Bounds without integrals for an oscillator with a non-polynomial term in three dimensions

(a) A particle in three dimensions has H = −∇² + V with V = 4r² − 16/(1 + r²)² (ħ²/2m = 1). E₀ is its lowest energy. Enclose E₀ between the extremes of local energies.
(b) E₀ is its lowest energy with angular momentum ℓ = 1. The rest is as in (a).
(c) E₀ is its lowest energy with angular momentum ℓ = 3. The rest is as in (a).

Bounds are rounded outwards (lower ones down, upper ones up). Gaps and percentages come from the rounded numbers as printed.

(a) The ground state has no node, so work among radial states. Here ∇²ψ = ψ″ + 2ψ′/r, with weight r². Put y = 1/(1 + r²) ∈ (0, 1], so that y′ = −2ry², r² = 1/y − 1 and V = 4/y − 4 − 16y².

The positive function φ = exp(−∫W dr) has the local energy U = Hφ/φ = V + div W − W², where div W = W′ + 2W/r. Barta's inequality gives E₀ ≥ inf U. If φ has finite energy, its energy is an average of U, so E₀ ≤ sup U too.

With W = r(a + by), U = (4 − a²)/y + a² − 2ab + 3a − 4 + (2ab − b² + b)y + (b² + 2b − 16)y², and inf U is largest near a = 1.78 and b = 2.85. For W = r(89/50 + 57y/20),
  div W = 267/50 + 57y/20 + 57y²/10 and W² = 7921/(2500y) + 4361/625 − 4047y/2000 − 3249y²/400
  U = 2079/(2500y) − 7047/1250 + 9747y/2000 − 871y²/400
  y(U + 423/200) = 2079/2500 − 17613y/5000 + 9747y²/2000 − 871y³/400 = (y − 3/5)²(69813/32000 − 871y/400) + (2523/32000)(y − 111/145)² ≥ 0
so E₀ ≥ −423/200 = −2.115.

The same form can make sup U small instead. For W = r(2 + 13y/5),
  div W = 6 + 13y/5 + 26y²/5 and W² = 4/y + 32/5 − 91y/25 − 169y²/25
  U = −22/5 + 156y/25 − 101y²/25
  −99/50 − U = 121/50 − 156y/25 + 101y²/25 = (101/25)(y − 78/101)² + 53/5050 ≥ 0
so E₀ ≤ −99/50 = −1.98. Here W → ∞ as r → ∞, so φ decays.

So −2.115 ≤ E₀ ≤ −1.980, a gap of 0.97% of the zero-point energy (13.9). Numerically (uncertified) E₀ ≈ −2.0886. On the same scale the lower bound misses it by 0.19%, and the upper by 0.78%.

(b) Writing ψ = rYf(r), with Y a spherical harmonic, makes f a radial function in 5 dimensions, with ∇²f = f″ + 4f′/r and weight r⁴.

The positive function φ = exp(−∫W dr) has the local energy U = Hφ/φ = V + div W − W², where div W = W′ + 4W/r.

With W = r(a + by), U = (4 − a²)/y + a² − 2ab + 5a − 4 + (2ab − b² + 3b)y + (b² + 2b − 16)y², and inf U is largest near a = 1.68 and b = 2.49. For W = r(5/3 + 5y/2),
  div W = 25/3 + 15y/2 + 5y² and W² = 25/(9y) + 50/9 − 25y/12 − 25y²/4
  U = 11/(9y) − 11/9 + 115y/12 − 19y²/4
  y(U − 77/16) = 11/9 − 869y/144 + 115y²/12 − 19y³/4 = (y − 1/2)²(29/6 − 19y/4) + (1/72)(1 − y) ≥ 0
so E₀ ≥ 77/16 > 4.81.

The same form can make sup U small instead. For W = r(2 + 2y),
  div W = 10 + 6y + 4y² and W² = 4/y + 4 − 4y − 4y²
  U = 2 + 10y − 8y²
  41/8 − U = 25/8 − 10y + 8y² = 8(y − 5/8)² ≥ 0
so E₀ ≤ 41/8 < 5.13. Here W → ∞ as r → ∞, so φ decays.

So 4.81 ≤ E₀ ≤ 5.13, a gap of 1.5% of the height above the bottom of the well (20.9). Numerically (uncertified) E₀ ≈ 4.916. On the same scale the lower bound misses it by 0.51%, and the upper by 1.0%.

(c) Writing ψ = r³Yf(r), with Y a spherical harmonic, makes f a radial function in 9 dimensions, with ∇²f = f″ + 8f′/r and weight r⁸.

The positive function φ = exp(−∫W dr) has the local energy U = Hφ/φ = V + div W − W², where div W = W′ + 8W/r.

With W = r(a + by), U = (4 − a²)/y + a² − 2ab + 9a − 4 + (2ab − b² + 7b)y + (b² + 2b − 16)y², and inf U is largest near a = 1.74 and b = 1.77. For W = r(17/10 + 37y/20),
  div W = 153/10 + 259y/20 + 37y²/10 and W² = 289/(100y) + 17/5 − 1147y/400 − 1369y²/400
  U = 111/(100y) + 79/10 + 6327y/400 − 3551y²/400
  y(U − 387/25) = 111/100 − 379y/50 + 6327y²/400 − 3551y³/400 = (y − 1/3)²(11879/1200 − 3551y/400) + 109/10800 + 7y/1200 ≥ 0
so E₀ ≥ 387/25 = 15.48.

The same form can make sup U small instead. For W = r(2 + y),
  div W = 18 + 7y + 2y² and W² = 4/y − 3y − y²
  U = 14 + 10y − 13y²
  207/13 − U = 25/13 − 10y + 13y² = 13(y − 5/13)² ≥ 0
so E₀ ≤ 207/13 < 15.93. Here W → ∞ as r → ∞, so φ decays.

So 15.48 ≤ E₀ ≤ 15.93, a gap of 1.4% of the height above the bottom of the well (31.7). Numerically (uncertified) E₀ ≈ 15.739. On the same scale the lower bound misses it by 0.82%, and the upper by 0.60%.